Glauber dynamics of the three-state Potts model on the rectangular lattice

Every site of the rectangular lattice (each site has 2 horizontal bonds and 2 vertical bonds) has a colour a, b or c. A configuration's weight has a factor 5/2 per horizontal bond with equal colours and 3/5 per vertical bond with equal colours. At rate 1 each site is redrawn given the rest. Bound the generator's least nonzero decay rate Δ, for all large periodic systems whose sides are multiples of 6 cells.

All bounds and ranges are rounded outwards (lower limits down, upper ones up).

Dobrushin's bound. A one-site difference between two coupled copies heals at rate 1. It spreads to a neighbour no faster than its influence, the total variation by which it changes that neighbour's law. So Δ ≥ 1 − Σ influence. Throughout, outside neighbours are treated as independent, even if shared or adjacent, which only adds cases. A site's law, as one neighbour (the partner) changes, with one row for each value of its odds, up to symmetry:
other neighbours | odds a:b:c without the partner | odds if the partner is a, b, c | influence (decimals rounded up)
horizontal bond:
horizontal a, vertical bc | 25:6:6 | 125:12:12, 25:15:6, 25:6:15 | 2025/6854
horizontal a, vertical bb | 125:18:50 | 625:36:100, 25:9:10, 125:18:125 | 0.3549
horizontal a, vertical ab | 15:6:10 | 75:12:20, 3:3:2, 15:6:25 | 1845/4922
horizontal a, vertical aa | 9:10:10 | 9:4:4, 9:25:10, 9:10:25 | 15/44
vertical bond:
horizontal ab, vertical c | 25:25:6 | 15:25:6, 25:15:6, 125:125:18 | 5/23
horizontal ab, vertical a | 3:5:2 | 9:25:10, 3:3:2, 15:25:6 | 17/88
horizontal aa, vertical b | 125:12:20 | 75:12:20, 625:36:100, 125:12:12 | 0.1380
horizontal aa, vertical a | 15:4:4 | 9:4:4, 75:12:20, 75:20:12 | 312/1819
With the largest influences rounded up, 1 − (2·0.3749 + 2·5/23) is about −0.18, so it fails.

Pairs. Minus the generator is a sum H of projectors hₓ = 1 − (conditional average over site x), which commute unless adjacent, so H² ≥ H + Σ{h,h′} over bonds. Also {h,h′} ≥ −c(h + h′), with c the two sites' maximal correlation given the rest. The largest distinct values:
bond | their odds without each other | joint weights | c²
horizontal | 15:6:10, 15:6:10 | [[225,36,60], [36,36,24], [60,24,100]] | 0.1351
horizontal | 15:6:10, 125:18:50 | [[1875,108,300], [300,108,120], [500,72,500]] | 0.1267
horizontal | 15:6:10, 50:18:125 | [[375,54,375], [60,54,150], [100,36,625]] | 0.1259
horizontal | 15:6:10, 10:6:15 | [[75,18,45], [12,18,18], [20,12,75]] | 0.1335
vertical | 15:4:4, 25:25:6 | [[1125,1875,450], [500,300,120], [500,500,72]] | 0.0329
vertical | 3:5:2, 3:5:2 | [[27,75,30], [75,75,50], [30,50,12]] | 0.0350
vertical | 3:5:2, 25:25:6 | [[225,375,90], [625,375,150], [250,250,36]] | 0.0397
vertical | 25:25:6, 25:25:6 | [[1875,3125,750], [3125,1875,750], [750,750,108]] | 25/529
So c ≤ 0.3676 on horizontal bonds and 5/23 on vertical bonds. Then 1 − (2·0.3676 + 2·5/23) is about −0.17, so it fails.

Clusters. A semidefinite program shares the products in H² among the connected sets of k sites, so that each set's Σb{h,h′} + Σah is ≥ 0 for every boundary. Then Δ ≥ 1 − Σa, summed over the sets that contain a site.
k | shapes | boundary cases | Δ ≥ (each a constant) | Δ ≥ (each a depends on the neighbours) | unknowns in the latter | seconds
2 | 2 | 342 | fails (≈ −0.17) | fails (≈ −0.0020) | 108 | 0.4

Upper bound. Δ ≤ ⟨H²⟩/⟨H⟩ for any test function. Take Σεₓuₓ, with u = 1, 0, 0 on a, b, c and ε changing sign across vertical bonds only. With dₓ = hₓuₓ, the ratio is 1 + 2Σ_bonds Re(ε*ε′)⟨dd′⟩/Σ_sites |ε|²⟨d²⟩. Each average lies between its extremes over all boundary conditions of a surrounding patch:
patch | ⟨d²⟩ | ⟨dd′⟩ horizontal | ⟨dd′⟩ vertical | Δ ≤
8 sites (0.06 s) | 0.102 to 0.199 | −0.0606 to −0.0216 | 0.0091 to 0.0279 | 0.692
10 sites (0.1 s) | 0.114 to 0.192 | −0.0592 to −0.0257 | 0.0102 to 0.0267 | 0.627
12 sites (0.8 s) | 0.118 to 0.188 | −0.058 to −0.0304 | 0.0115 to 0.0257 | 0.555
Per cell, the last is 1 + (−2·0.0304 − 2·0.0115)/(0.188). So Δ ≤ 0.555, and none of these lower bounds is positive.